Choosing N-representability conditions beyond P, Q and G: one C–H σ bond and one C≡N bond of protonated hydrogen cyanide with its C–H3 bond stretched to 2.30 Å

Protonated hydrogen cyanide (CH₂N⁺, SMILES C#[NH+]), with its C–H3 bond stretched from 1.07 to 2.30 Å. It lies along z. Bond lengths in Å: C–N 1.13. We keep 8 electrons in 8 atom-centred combinations of RHF/cc-pVDZ orbitals, and freeze the other 6. They are 1 = sp(C→N), 2 = sp(N→C), 3 = sp(C→H3), 4 = s(H3), 5 = px(C), 6 = px(N), 7 = py(C), 8 = py(N).

H = Σ h_pq E_pq + ½ Σ (pq|rs)(E_pq E_rs − δ_qr E_ps), where E_pq = a_p†a_q + b_p†b_q, and a and b annihilate up and down electrons. Our bounds are for this finite model, defined by these rounded integrals, with h_pq = h_qp, (pq|rs) = (qp|rs) = (rs|pq) and all others zero. Repulsion integrals under 4 were replaced by their mean field. All energies are in millihartree.
h11 = −4191, h22 = −4794, h33 = −3706, h44 = −2028, h55 = −3825, h66 = −4114, h77 = −3825, h88 = −4114, h12 = −890, h13 = −92, h14 = −18, h23 = 168, h24 = −36, h34 = −31, h56 = −175, h78 = −175
(11|11) = 816, (11|22) = 638, (11|33) = 538, (11|44) = 208, (11|55) = 644, (11|66) = 483, (11|77) = 644, (11|88) = 483, (22|22) = 1049, (22|33) = 386, (22|44) = 172, (22|55) = 471, (22|66) = 770, (22|77) = 471, (22|88) = 770, (33|33) = 667, (33|44) = 280, (33|55) = 567, (33|66) = 311, (33|77) = 567, (33|88) = 311, (44|44) = 683, (44|55) = 224, (44|66) = 154, (44|77) = 224, (44|88) = 154, (55|55) = 643, (55|66) = 386, (55|77) = 576, (55|88) = 376, (66|66) = 749, (66|77) = 376, (66|88) = 672, (77|77) = 643, (77|88) = 386, (88|88) = 749
(12|12) = 18, (13|13) = 23, (15|15) = 86, (16|16) = 8, (17|17) = 86, (18|18) = 8, (23|23) = 26, (26|26) = 111, (28|28) = 111, (34|34) = 4, (35|35) = 82, (37|37) = 82, (56|56) = 7, (57|57) = 34, (68|68) = 38, (78|78) = 7
(11|12) = 27, (11|13) = 9, (11|14) = 17, (11|23) = −22, (11|34) = −11, (11|56) = 8, (11|78) = 8, (22|12) = 13, (22|13) = 13, (22|14) = 12, (22|23) = −102, (22|34) = −5, (33|12) = −18, (33|13) = −38, (33|14) = 5, (33|23) = 49, (33|34) = −9, (33|56) = −15, (33|78) = −15, (44|12) = −7, (44|13) = −20, (44|23) = 22, (44|24) = −6, (44|34) = −12, (44|56) = −5, (44|78) = −5, (55|13) = 10, (55|14) = 10, (55|23) = 9, (55|34) = −10, (66|13) = 17, (66|14) = 7, (66|23) = −70, (66|56) = −9, (66|78) = −8, (77|13) = 10, (77|14) = 10, (77|23) = 9, (77|34) = −10, (88|13) = 17, (88|14) = 7, (88|23) = −70, (88|56) = −8, (88|78) = −9
(12|13) = 4, (12|23) = −7, (12|56) = 8, (12|78) = 8, (13|23) = −13, (15|16) = 16, (15|25) = 6, (15|26) = 32, (15|35) = 50, (15|36) = −7, (16|25) = 4, (16|26) = 13, (16|35) = 8, (17|18) = 16, (17|27) = 6, (17|28) = 32, (17|37) = 50, (17|38) = −7, (18|27) = 4, (18|28) = 13, (18|37) = 8, (25|26) = 7, (25|35) = 6, (26|35) = 12, (26|36) = −15, (27|28) = 7, (27|37) = 6, (28|37) = 12, (28|38) = −15, (35|36) = −11, (37|38) = −11, (56|78) = 5, (57|68) = 5

How cheaply can we bound the energy E of the lowest singlet to within 1? The variational 2-RDM (two-electron reduced density matrix) lower bound, or bootstrap, is a semidefinite program. Its unknowns are the one- and two-body moments (expectation values), and it minimizes ⟨H⟩ under conditions that the true state meets. The moments that it finds, the minimizer, need not be those of any state. They can be taken real, and averaged over spin rotations and the changes of orbitals' signs that leave H unchanged. We start with the sum rules ⟨N⟩ = 8, ⟨E_pq N⟩ = 8⟨E_pq⟩ and ⟨S²⟩ = 0, and with ⟨O†O⟩ ≥ 0 for every O that removes two electrons (the P condition), adds two (Q) or moves one (G). At each step we try further conditions, going on to larger ones, up to a limit, if none gains much. We shortlist them by their results, and from that list keep the cheapest that meets the target, or else the cheapest that gains at least three quarters as much as the best.

For orbital 1, say, α1 = a1†a1, β1 = b1†b1, α1′ = 1 − α1, n1 = E11, q1 = n1 − 1, S1 is its spin, and s1 projects on single occupation. A configuration lists the number of electrons in each orbital. The upper bound comes from a trial state, here the lowest singlet eigenvector, at −21170.93. Its main configurations, with their weights rounded down, are 11111111 11.5%, 02111111 7.7%, 11110211 6.5%, 11111102 6.5%, 11201111 5.5%, 11200211 4.4%. Numbers are computed in floating point unless they are called proved. Proved bounds are rounded outwards. Unproved energies and gains can be off by 1 in their last digit, as we round them so that they add up. Working uses the printed numbers, an expectation value given without working uses the unrounded moments, and a 0 may be a small number rounded.

Step 1. P, Q and G give −21193.22, which leaves a gap of 22.29. We show a few of the moments, rounded, in units of 10⁻³. We mostly pick ones that differ a lot from the trial state's, or that a test below depends on.
moment | meaning | trial state | minimizer
s4 | s(H3) singly occupied | 622 | 625
q3q4 | excess electrons in sp(C→H3) times excess electrons in s(H3) | −374 | −386
S1·S4 | spin correlation of sp(C→N) and s(H3) | −3 | 11
S2·S3 | spin correlation of sp(N→C) and sp(C→H3) | −2 | 11
S4·S5 | spin correlation of s(H3) and px(C) | −48 | −64
E53² | a pair from sp(C→H3) to px(C) | −23 | −70
E73² | a pair from sp(C→H3) to py(C) | −23 | −70
Against the trial state, the minimizer changes the terms of H that move no electrons by −32.4. Among the others, it saves most on moving a pair from sp(C→H3) to px(C) (−3.8), then a pair from sp(C→H3) to py(C) (−3.8), then an electron from sp(C→N) to sp(C→H3) (−1.4).

Erdahl's T1 condition is ⟨O†O + OO†⟩ ≥ 0 for any sum O of products of three annihilators. The three-body terms cancel. T2 is like T1, but for products of a creator followed by two annihilators. The negative eigenvalues of the whole T1 matrix, over spin orbitals, add up to −495 in those units, with most weight on products of the orbitals 344 (6%), 345 (5%), 347 (5%) and 356 (3%). Those of T2 add up to −2233, led by 3†34 (3%), 4†56 (2%), 4†78 (2%) and 6†34 (2%).

To find the numbered tests, we scan thousands of simple inequalities at the minimizer, and pick a few that it breaks, favouring short ones with a large estimated gain.

(1) X = α3 + α4 + β4 − 1 takes integer values, so X(X − 1) ≥ 0.
⟨½X(X − 1)⟩ = ⟨1 − α3 − α4 − β4 + α3α4 + α3β4 + α4β4⟩ = 1000 − 688 − 321 − 321 + 13 + 303 + 8 = −6, which is impossible. The trial state gives 2.4.

Braces limit O to some orbitals. Three sets in braces give the orbitals for each of O's three factors. Doublet or quartet limits O to that spin. We can ask that a few orbitals have a positive reduced density matrix, with only the electron numbers and spins that the other orbitals can complete. Its higher moments are new unknowns, shared with any other condition on those orbitals. The Brillouin conditions are ⟨[H, E_pq]⟩ = 0, which holds in any eigenstate.
A condition's cost is its number of Lagrange multipliers: one for an equation or inequality, and r(r + 1)/2 for each spin block with r rows, which makes 6304 for P, Q and G. Its least eigenvalue is that of its matrix at the current minimizer, in the moments' units, with a row for each distinct product of operators. Its gain is the rise in the bound when we add it and solve again. A density matrix has a row for each allowed state. Higher moments are chosen to make the least eigenvalue as large as possible, even where kept conditions share them.
To search for good orbitals for a type of condition, we estimate the gains of many choices, solve with up to three of the most promising, and list the best. Other candidates may just take the orbitals of a numbered test. In all we solve with 10 conditions, and list 7.
condition | cost | least eigenvalue | gain
density matrix of {3,4} | 15 | −1.5 | 0.68
Brillouin conditions | 28 | – | 0.00
(1) for every choice of orbitals | 56 | – | 0.60
T1 on {3,4,7,8} | 220 | −12 | 2.61
quartet T2 on {3,4,5,6} | 300 | −11 | 1.04
T1 on {4}{3,4,6,8}{4,5,6,7,8} | 370 | −13 | 3.27
T2 on {1,2,4} | 423 | −3.5 | 0.44
Nothing comes from the Brillouin conditions, since P, Q and G are the same in any orbitals, so that no rotation of the minimizer can lower its energy. We keep T1 on {3,4,7,8}, and the gap falls to 19.68.

Step 2.
moment | meaning | trial state | minimizer
q3q5 | excess electrons in sp(C→H3) times excess electrons in px(C) | −105 | −129
S1·S4 | spin correlation of sp(C→N) and s(H3) | −3 | 11
S3·S5 | spin correlation of sp(C→H3) and px(C) | 41 | 55
S3·S8 | spin correlation of sp(C→H3) and py(N) | −48 | −67
E53² | a pair from sp(C→H3) to px(C) | −23 | −78

The negative eigenvalues of T1 add up to −441, led by 356 (6%), 345 (4%), 344 (4%) and 358 (3%). Those of T2 add up to −2004, led by 3†34 (2%), 4†56 (2%), 5†56 (2%) and 6†34 (2%).

(2) This tests the amplitude for moving two electrons from sp(C→H3) and px(C) to s(H3) and px(N) with the T1 operators u = b3a5a6, v = a3b5a6 and w = a4a6b6, writing (u,v) for ⟨u†v + vu†⟩.
(u,u) = ⟨β3α5α6 + β3′α5′α6′⟩ = ⟨1 − β3 − α5 − α6 + β3α5 + β3α6 + α5α6⟩ = 1000 − 682 − 383 − 616 + 232 + 444 + 6 = 1
(v,v) = ⟨α3β5α6 + α3′β5′α6′⟩ = ⟨1 − α3 − β5 − α6 + α3β5 + α3α6 + β5α6⟩ = 1000 − 682 − 383 − 616 + 232 + 408 + 291 = 250
(w,w) = ⟨α4α6β6 + α4′α6′β6′⟩ = ⟨1 − α4 − α6 − β6 + α4α6 + α4β6 + α6β6⟩ = 1000 − 321 − 616 − 616 + 205 + 177 + 321 = 150
(u,v) = ⟨−a3†b5†b3a5⟩ = 36
(u,w) = ⟨a4†b6†b3a5⟩ = −11
(v,w) = ⟨−a4†b6†b5a3⟩ = −157
For O = 13u − 3v − 2w, (O,O) = 169(1) + 9(250) + 4(150) − 78(36) − 52(−11) + 12(−157) = −1101, which is impossible. The trial state gives 504.

T2′ extends T2 by letting each of its two squares add its own single annihilators, on any of the same orbitals, to O.
We solve with 14 conditions, and list 9.
condition | cost | least eigenvalue | gain
(2) with any coefficients | 6 | −6.4 | 0.56
T1 on {6}{3,4}{5,6} | 24 | −9.5 | 1.03
T1 on {4,5}{3,4,6}{3,4,6} | 130 | −9.7 | 1.85
T1 on {3,4,5,6} | 220 | −12 | 2.35
quartet T2 on {3,4,5,6} | 300 | −8.8 | 1.25
T1 on {4}{3,4,6,8}{4,5,6,7,8} | 370 | −7.7 | 1.67
density matrices of {1,2,3}, {1,2,4}, {3,4,5} and {3,5,6} | 420 | −0.85 | 3.72
T1 on {3,4,5,6,7} | 875 | −12 | 2.70
T2′ on {3,5,6}†{3,4}{4,5,6} | 981 | −14 | 1.54
We keep the density matrices of {1,2,3}, {1,2,4}, {3,4,5} and {3,5,6}, and the gap falls to 15.96.

Step 3. The unit is now 10⁻⁴.
moment | meaning | trial state | minimizer
S1·S3 | spin correlation of sp(C→N) and sp(C→H3) | 20 | −79
S2·S3 | spin correlation of sp(N→C) and sp(C→H3) | −25 | 81
E31 | an electron from sp(C→N) to sp(C→H3) | 159 | 165
E81E72 | electrons from sp(C→N) to py(N) and from sp(N→C) to py(C) | 133 | 302
E85E76 | electrons from px(C) to py(N) and from px(N) to py(C) | 188 | 383

The negative eigenvalues of T1 add up to −2651, led by 123 (4%), 344 (3%), 356 (3%) and 168 (3%). Those of T2 add up to −11376, led by 3†34 (2%), 5†56 (1%), 7†78 (1%) and 3†78 (1%).

(3) This tests the amplitude for moving two electrons from px(C) and px(N) to py(C) and py(N) with the T1 operators u = a1a2a3, v = a3a5a6 and w = a3a7a8.
(u,u) = ⟨α1α2α3 + α1′α2′α3′⟩ = ⟨1 − α1 − α2 − α3 + α1α2 + α1α3 + α2α3⟩ = 12
(v,v) = ⟨α3α5α6 + α3′α5′α6′⟩ = ⟨1 − α3 − α5 − α6 + α3α5 + α3α6 + α5α6⟩ = 14
(w,w) = ⟨α3α7α8 + α3′α7′α8′⟩ = ⟨1 − α3 − α7 − α8 + α3α7 + α3α8 + α7α8⟩ = 36
(u,v) = ⟨a5†a6†a2a1⟩ = −12
(u,w) = ⟨a7†a8†a2a1⟩ = −15
(v,w) = ⟨a7†a8†a6a5⟩ = −30
For O = u + v + w, (O,O) = 12 + 14 + 36 + 2(−12) + 2(−15) + 2(−30) = −52, which is impossible. The trial state gives 10.2. Mixing in 52/62.2 ≈ 84% of the trial state would repair it, so alone it can close at most that much of the gap.

We solve with 19 conditions, and list 12.
condition | cost | least eigenvalue | gain
(3) alone | 1 | – | 0.30
(3) with any coefficients | 6 | −18 | 0.41
T2 on {1,2} | 39 | 23 | 0.00
quartet T2 on {1,2,3,4} | 300 | −30 | 0.51
density matrices of all pairs | 420 | 0.22 | 0.00
T1 on {3,4,5,6,7} | 875 | −56 | 0.66
T1 on {1,2,3,4,6} | 875 | −43 | 0.91
T1 on {1,3,4}{3,4,5}{2,3,4,6} | 1039 | −63 | 1.53
T2′ on {1,2,3}†{2,3,4}{1,2,3,4} | 1602 | −59 | 1.10
density matrices of {1,2,3,4} and {3,4,5,7} | 1890 | −1.6 | 4.19
T1 on {2,3,4,5}{1,2,3,4,5}{1,2,3,4,6} | 2290 | −64 | 2.50
T1 on {1,2,3,4,5,6} | 2695 | −66 | 2.91
We keep the density matrices of {1,2,3,4} and {3,4,5,7}, and the gap falls to 11.77.

Step 4.
moment | meaning | trial state | minimizer
S1·S3 | spin correlation of sp(C→N) and sp(C→H3) | 20 | −96
S2·S4 | spin correlation of sp(N→C) and s(H3) | 5 | −102
S4·S7 | spin correlation of s(H3) and py(C) | −475 | −650
E31 | an electron from sp(C→N) to sp(C→H3) | 159 | 195
E85E76 | electrons from px(C) to py(N) and from px(N) to py(C) | 188 | 355
Against the trial state, the minimizer changes the terms of H that move no electrons by −18.2. Among the others, it saves most on moving an electron from sp(C→N) to sp(C→H3) (−3.0), then a pair from sp(N→C) to py(N) (−1.1), then a pair from sp(N→C) to px(N) (−1.1).

The negative eigenvalues of T1 add up to −2012, led by 356 (5%), 456 (4%), 378 (4%) and 127 (4%). Those of T2 add up to −9028, led by 5†56 (2%), 6†56 (2%), 5†67 (2%) and 7†78 (2%).

(4) This tests the amplitude for moving two electrons from px(C) and px(N) to py(C) and py(N) with the T1 operators u = a4a5a6 and v = a4a7a8.
(u,u) = ⟨α4α5α6 + α4′α5′α6′⟩ = ⟨1 − α4 − α5 − α6 + α4α5 + α4α6 + α5α6⟩ = 10000 − 3264 − 3853 − 6149 + 1107 + 2103 + 59 = 3
(v,v) = ⟨α4α7α8 + α4′α7′α8′⟩ = ⟨1 − α4 − α7 − α8 + α4α7 + α4α8 + α7α8⟩ = 10000 − 3264 − 3859 − 6143 + 1092 + 2123 + 62 = 11
(u,v) = ⟨a7†a8†a6a5⟩ = −24
For O = u + v, (O,O) = 3 + 11 + 2(−24) = −34, which is impossible. The trial state gives 18.9.

We solve with 18 conditions, and list 12. From a long list like this one we also drop some at random, but never the best of all.
condition | cost | least eigenvalue | gain
(4) with any coefficients | 3 | −18 | 0.18
T1 on {4}{5,7}{6,8} | 46 | −18 | 0.18
density matrices of {1,2,5}, {1,2,6}, {1,2,7} and {5,6,7} | 420 | −1.8 | 0.30
T1 on {3,6,8}{3,6,8}{3,4,5,7} | 616 | −27 | 0.51
quartet T2 on {1,2,3,7,8} | 1275 | −13 | 0.19
T2 on {5,6,7,8} | 2380 | −46 | 0.32
T1 on {3,4,5,6,7,8} | 2695 | −66 | 1.13
T1 on {1,2,3,4,5,6} | 2695 | −68 | 1.17
T2′ on {5,6,7,8} | 2928 | −49 | 0.37
quartet T2 on {1,2,3,5,6,7,8} | 10878 | −36 | 1.96
all of T1 | 15792 | −82 | 5.15
T2 on {2,3,4,5,6,7,8}†{3,5,6,7}{3,5,6,7,8} | 16681 | −50 | 0.72
We keep all of T1, and the gap falls to 6.62.

Step 5.
moment | meaning | trial state | minimizer
S1·S3 | spin correlation of sp(C→N) and sp(C→H3) | 20 | −32
S1·S4 | spin correlation of sp(C→N) and s(H3) | −32 | 20
S2·S4 | spin correlation of sp(N→C) and s(H3) | 5 | −45
E31 | an electron from sp(C→N) to sp(C→H3) | 159 | 189
E62² | a pair from sp(N→C) to px(N) | −96 | −139

The negative eigenvalues of T2 add up to −1207, led by 5†56 (4%), 7†78 (4%), 6†56 (3%) and 8†78 (3%).

We solve with 7 conditions, and list 6.
condition | cost | least eigenvalue | gain
density matrices of all pairs | 420 | 0.27 | 0.00
T2 on {1,2,3,4} | 2380 | 8.8 | 0.00
quartet T2 on {1,2,4,5,6,7,8}†{1,4,5,6,7,8}{3,4,5,6,7,8} | 10878 | −12 | 0.26
quartet T2 on {1,2,3,5,6,7,8} | 10878 | −1.7 | 0.05
quartet T2 | 25200 | −22 | 0.58
T2′ on {2,3,5,6,7,8} | 30201 | −26 | 1.27
The last addition has cut the gain of quartet T2 on {1,2,3,5,6,7,8} from 1.96 to 0.05. We keep T2′ on {2,3,5,6,7,8}, and the gap falls to 5.35.

In one more step we solve with 3 conditions, but the one that we would keep narrows the gap by only 3%. We stop without it.

These five additions cost 48523, and fall short of the target. Leaving out each addition in turn would lose 0.00, 0.00, 0.81, 3.09 and 1.27. For comparison, P, Q and G would leave 7.32 with all of T1 at a cost of 15792, or 1.28 with all of T2′ at a cost of 164856.

For the conditions that we kept, the Lagrange multipliers write H as a constant plus terms with nonnegative expectation values (a sum-of-squares certificate, too long to print). Rounding them and the trial state, checking in exact arithmetic and rounding the result outwards proves −21176.29 ≤ E ≤ −21170.93.
Evaluating the certificate in the trial state shows where the remaining gap is, rounded so as to add up: 0.09 in P, 0.09 in Q, 1.77 in G, 0.03 in the density matrices of {1,2,3}, {1,2,4}, {3,4,5} and {3,5,6}, 0.25 in the density matrices of {1,2,3,4} and {3,4,5,7}, 2.42 in all of T1 and 0.70 in T2′ on {2,3,5,6,7,8}. The other condition has under 0.01.